Temple's bound as a function of the coupling for a three-term power-law potential in two dimensions

(a) A particle in two dimensions has H = −∇² + V with V = −1/r + gP and P = r² − 4r (ħ²/2m = 1). E₀ is its lowest energy. Enclose E₀ by explicit functions of a small g ≥ 0.
(b) As in (a), with P = r² − r.

Bounds are rounded outwards (lower ones down, upper ones up). Percentage gaps come from the rounded numbers as printed.

(a) The ground state has no node, so work among radial states. Here ∇²ψ = ψ″ + ψ′/r, with weight r.

At g = 0, φ = e^(−r) has energy −1 and the next level is −1/9. As
  P + 4 = r² − 4r + 4 = (r − 2)² ≥ 0
the next level stays at or above −1/9 − 4g. Averaging over the normalized φ², ⟨rⁿ⁺¹⟩/⟨rⁿ⟩ = (n + 2)/2, so ⟨r⟩ = 1, ⟨r²⟩ = 3/2, ⟨r³⟩ = 3, ⟨r⁴⟩ = 15/2, ⟨r⁵⟩ = 45/2, ⟨r⁶⟩ = 315/4, ⟨r⁷⟩ = 315, ⟨r⁸⟩ = 2835/2, ⟨r⁹⟩ = 14175/2 and ⟨r¹⁰⟩ = 155925/4. Then
  ⟨P⟩ = ⟨r² − 4r⟩ = 3/2 − 4 = −5/2
  ⟨P²⟩ = ⟨r⁴ − 8r³ + 16r²⟩ = 15/2 − 24 + 24 = 15/2
so for g < 16/27, Temple's inequality puts E₀ between η = −1 − 5g/2 and η − (5/4)g²/(8/9 − 3g/2).

The state ψ = (1 + gh)φ with h = −r³/6 + 5r²/8 − 7/16 has ⟨h⟩ = 0 and cancels the first order, leaving (H − η)ψ = g²Rφ with R = (P + 5/2)h = −r⁵/6 + 31r⁴/24 − 35r³/12 + 9r²/8 + 7r/4 − 35/32. Here
  ⟨h²⟩ = ⟨r⁶/36 − 5r⁵/24 + 25r⁴/64 + 7r³/48 − 35r²/64 + 49/256⟩ = 35/16 − 75/16 + 375/128 + 7/16 − 105/128 + 49/256 = 61/256
  ⟨R⟩ = ⟨−r⁵/6 + 31r⁴/24 − 35r³/12 + 9r²/8 + 7r/4 − 35/32⟩ = −15/4 + 155/16 − 35/4 + 27/16 + 7/4 − 35/32 = −15/32
  ⟨hR⟩ = ⟨r⁸/36 − 23r⁷/72 + 745r⁶/576 − 31r⁵/16 − 59r⁴/384 + 245r³/96 − 301r²/256 − 49r/64 + 245/512⟩ = 315/8 − 805/8 + 26075/256 − 1395/32 − 295/256 + 245/32 − 903/512 − 49/64 + 245/512 = 375/256
  ⟨R²⟩ = ⟨r¹⁰/36 − 31r⁹/72 + 169r⁸/64 − 1139r⁷/144 + 3119r⁶/288 − 161r⁵/96 − 4519r⁴/384 + 1981r³/192 + 77r²/128 − 245r/64 + 1225/1024⟩ = 17325/16 − 48825/16 + 479115/128 − 39865/16 + 109165/128 − 2415/64 − 22595/256 + 1981/64 + 231/256 − 245/64 + 1225/1024 = 39785/1024
So the squared norm is N = 1 + 61g²/256, and the form of H − η is q = 375g³/256 − 15g²/32. With Δ = 8/9 − 3g/2, Temple's inequality reads (Δq − g⁴⟨R²⟩)/(ΔN − q) ≤ E₀ − η ≤ q/N while ΔN > q, that is
  (−5g²/12 + 385g³/192 − 42035g⁴/1024)/(8/9 − 3g/2 + 49g²/72 − 933g³/512) ≤ E₀ − η ≤ (375g³/256 − 15g²/32)/(1 + 61g²/256)
Both sides start with the second-order term −15g²/32.

At three couplings, the last bounds on E₀ and their gap as a share of the second-order term are
g | lower | upper | numerical (uncertified) | size of that term | gap
1/49 | −1.0512110 | −1.0512031 | −1.0512073 | 0.000195 | 4.1%
1/20 | −1.126285 | −1.125988 | −1.126086 | 0.00117 | 25%
1/10 | −1.2585 | −1.2532 | −1.2542 | 0.00469 | 113%

(b) At g = 0, φ = e^(−r) has energy −1 and the next level is −1/9. As
  P + 1/4 = r² − r + 1/4 = (r − 1/2)² ≥ 0
the next level stays at or above −1/9 − g/4. Averaging over the normalized φ², ⟨rⁿ⁺¹⟩/⟨rⁿ⟩ = (n + 2)/2, so ⟨r⟩ = 1, ⟨r²⟩ = 3/2, ⟨r³⟩ = 3, ⟨r⁴⟩ = 15/2, ⟨r⁵⟩ = 45/2, ⟨r⁶⟩ = 315/4, ⟨r⁷⟩ = 315, ⟨r⁸⟩ = 2835/2, ⟨r⁹⟩ = 14175/2 and ⟨r¹⁰⟩ = 155925/4. Then
  ⟨P⟩ = ⟨r² − r⟩ = 3/2 − 1 = 1/2
  ⟨P²⟩ = ⟨r⁴ − 2r³ + r²⟩ = 15/2 − 6 + 3/2 = 3
so for g < 32/27, Temple's inequality puts E₀ between η = g/2 − 1 and η − (11/4)g²/(8/9 − 3g/4).

The state ψ = (1 + gh)φ with h = −r³/6 − r²/8 + 11/16 has ⟨h⟩ = 0 and cancels the first order, leaving (H − η)ψ = g²Rφ with R = (P − 1/2)h = −r⁵/6 + r⁴/24 + 5r³/24 + 3r²/4 − 11r/16 − 11/32. Here
  ⟨h²⟩ = ⟨r⁶/36 + r⁵/24 + r⁴/64 − 11r³/48 − 11r²/64 + 121/256⟩ = 35/16 + 15/16 + 15/128 − 11/16 − 33/128 + 121/256 = 709/256
  ⟨R⟩ = ⟨−r⁵/6 + r⁴/24 + 5r³/24 + 3r²/4 − 11r/16 − 11/32⟩ = −15/4 + 5/16 + 5/8 + 9/8 − 11/16 − 11/32 = −87/32
  ⟨hR⟩ = ⟨r⁸/36 + r⁷/72 − 23r⁶/576 − 17r⁵/64 + 19r⁴/384 + 55r³/192 + 143r²/256 − 121r/256 − 121/512⟩ = 315/8 + 35/8 − 805/256 − 765/128 + 95/256 + 55/64 + 429/512 − 121/256 − 121/512 = 9213/256
  ⟨R²⟩ = ⟨r¹⁰/36 − r⁹/72 − 13r⁸/192 − 67r⁷/288 + 193r⁶/576 + 71r⁵/192 + 95r⁴/384 − 451r³/384 − 11r²/256 + 121r/256 + 121/1024⟩ = 17325/16 − 1575/16 − 12285/128 − 2345/32 + 6755/256 + 1065/128 + 475/256 − 451/128 − 33/512 + 121/256 + 121/1024 = 869051/1024
So the squared norm is N = 1 + 709g²/256, and the form of H − η is q = 9213g³/256 − 87g²/32. With Δ = 8/9 − 3g/4, Temple's inequality reads (Δq − g⁴⟨R²⟩)/(ΔN − q) ≤ E₀ − η ≤ q/N while ΔN > q, that is
  (−29g²/12 + 13067g³/384 − 448345g⁴/512)/(8/9 − 3g/4 + 373g²/72 − 38979g³/1024) ≤ E₀ − η ≤ (9213g³/256 − 87g²/32)/(1 + 709g²/256)
Both sides start with the second-order term −87g²/32.

The earlier formula gives the better lower bound at g = 1/19. At three couplings, the best bounds on E₀ and their gap as a share of the second-order term are
g | lower | upper | numerical (uncertified) | size of that term | gap
1/96 | −0.9950572 | −0.9950459 | −0.9950538 | 0.000295 | 3.8%
1/38 | −0.98854 | −0.98806 | −0.98830 | 0.00188 | 26%
1/19 | −0.9827 | −0.9759 | −0.9786 | 0.00753 | 90%